Delsarte–Yudin bounds for 200 particles on the sphere S¹⁷ with the Coulomb repulsion 1/r

N = 200 classical particles lie on the unit sphere in ℝ¹⁸, and r is the chord between two. The energy E sums 1/r over all 19900 pairs, and E₀ is its minimum.

Bounds are rounded outwards (lower ones down, upper ones up). Gaps come from the printed bounds.

With t = x·y = 1 − r²/2, a pair has f(t) = 1/(2 − 2t)^(1/2). The zonal polynomials of S¹⁷ are P₁ = t, P₂ = (18t² − 1)/17, P₃ = (20t³ − 3t)/17, P₄ = (440t⁴ − 120t² + 3)/323, P₅ = (528t⁵ − 220t³ + 15t)/323, … By the addition theorem, each structure factor S_k = 1 + (1/100) Σ_pairs P_k(t) is a sum of squares. For h = Σ c_k P_k,
E = 20000 c₀ − 100 h(1) + Σ_pairs (f − h) + 100 Σ_(k≥1) c_k S_k,
so E₀ ≥ 20000 c₀ − 100 h(1) if h ≤ f and c₁, c₂, … ≥ 0.

Where should h touch f? The uniform moments are ⟨t^j⟩ = 0, 1/18, 0, 1/120, 0, … If S₁ to S_m vanished, a particle's 199 partners would have Σ t^j = 200⟨t^j⟩ − 1 = −1, 91/9, −1, 2/3, −1, … up to j = m. Rule m, the Gauss or Radau quadrature for these sums, puts w partners at each root t of a polynomial. As f's derivatives are nonnegative, its Hermite interpolant there is an h ≤ f. Each has c_k ≥ 0, and proves E₀ ≥ 100 Σ w f. The last column is the rule's own 1 + Σ w P_(m+1)(t), which no real configuration can make negative. All entries are calculated from the unrounded t and w.
m | polynomial | t (w) | f(t) | lower bound | S_(m+1)
1 | 199t + 1 | −0.005 (199) | 0.7053 | 14036 | −11
2 | (t + 1)(891t − 41) | −1 (9.71), 0.046 (189.29) | 0.5000, 0.7240 | 14189 | −10
3 | 1629t² + 153t − 82 | −0.276 (81.3), 0.182 (117.7) | 0.6259, 0.7819 | 14292.42 | −0.087
4 | (t + 1)(820t² + 71t − 41) | −1 (0.09), −0.271 (82.56), 0.184 (116.36) | 0.5000, 0.6272, 0.7830 | 14293.02 | 1.3
At m = 5, 220t³ + 3060t² + 273t − 153 has a root outside (−1, 1). Rule 4 has S₆ = 1.5, S₇ = 0.75, S₈ = 0.95, S₉ = 0.97, S₁₀ = 1.1, and nothing negative up to k = 18, so by duality those degrees add nothing.

For an explicit h of degree 4, round the nodes to −1, −0.3, −0.3, 0.2, 0.2 (doubled where h is tangent). Calculated unrounded and shown to 6 decimals, f's divided differences are
order 0: 0.5, 0.620174, 0.620174, 0.790569, 0.790569
order 1: 0.171677, 0.238528, 0.340791, 0.494106
order 2: 0.095502, 0.204526, 0.306629
order 3: 0.090853, 0.204205
order 4: 0.09446
h = 0.5 + 0.171677(t + 1) + 0.095502(t + 1)(t + 0.3) + 0.090853(t + 1)(t + 0.3)² + 0.09446(t + 1)(t + 0.3)²(t − 0.2)
= 0.706804 + 0.353984t + 0.275818t² + 0.223097t³ + 0.09446t⁴
= 0.722914 + 0.387449 P₁ + 0.284825 P₂ + 0.189632 P₃ + 0.069342 P₄.
Here f − h = (t + 1)(t + 0.3)²(t − 0.2)² f⁽⁵⁾(ξ)/120 ≥ 0, h(1) = 1.65416 and E₀ ≥ 14292.8.

The best of 39 numerical descents has, numerically, 200 inequivalent sites, with t from −0.548 to 0.350. Its verified energy gives 14293.02 ≤ E₀ ≤ 14297.33. Random positions average 14405.0, so the correlation energy (the amount that the upper bound saves) is 107.7. Relative to the correlation energy, the gap is 243% at degree 1, 101% at 2, 4.6% at 3 and 4.0% at 4.

Of the remaining gap of 4.31, Σ (f − h) supplies 51.5% (all shares are uncertified, and from unrounded values). Here the trial's pairs are assigned to the relaxed optimum's nearest shell in t:
r | partners, relaxed | partners, trial | share of gap
1.277 | 116 | 117.73 | 35.3%
1.594 | 82.6 | 81.27 | 16.2%
2.000 | 0.086 | 0 | 0%
The S_k supply 48.5%. Forbidding P_k at degree 4 adds the last column to the relative gap. A 0 means zero within the solvers' tolerance.
k | c_k | relaxed S_k | trial S_k | share of gap | loss
1 | 0.387 | 0 | 1.8×10⁻⁹ | under 0.1% | 2100%
2 | 0.283 | 0 | 0.00012 | 0.1% | 239%
3 | 0.189 | 0 | 0.0061 | 2.7% | 96%
4 | 0.0699 | 0 | 0.28 | 45.7% | 0.56%

No slack term can exceed the gap, so a ground state has every r ≥ 0.16 (by interval bounds on the last f − h; the trial's least is 1.140) and S₁ ≤ 4.31/(100c₁) ≤ 0.12, or |Σx| ≤ 4.9.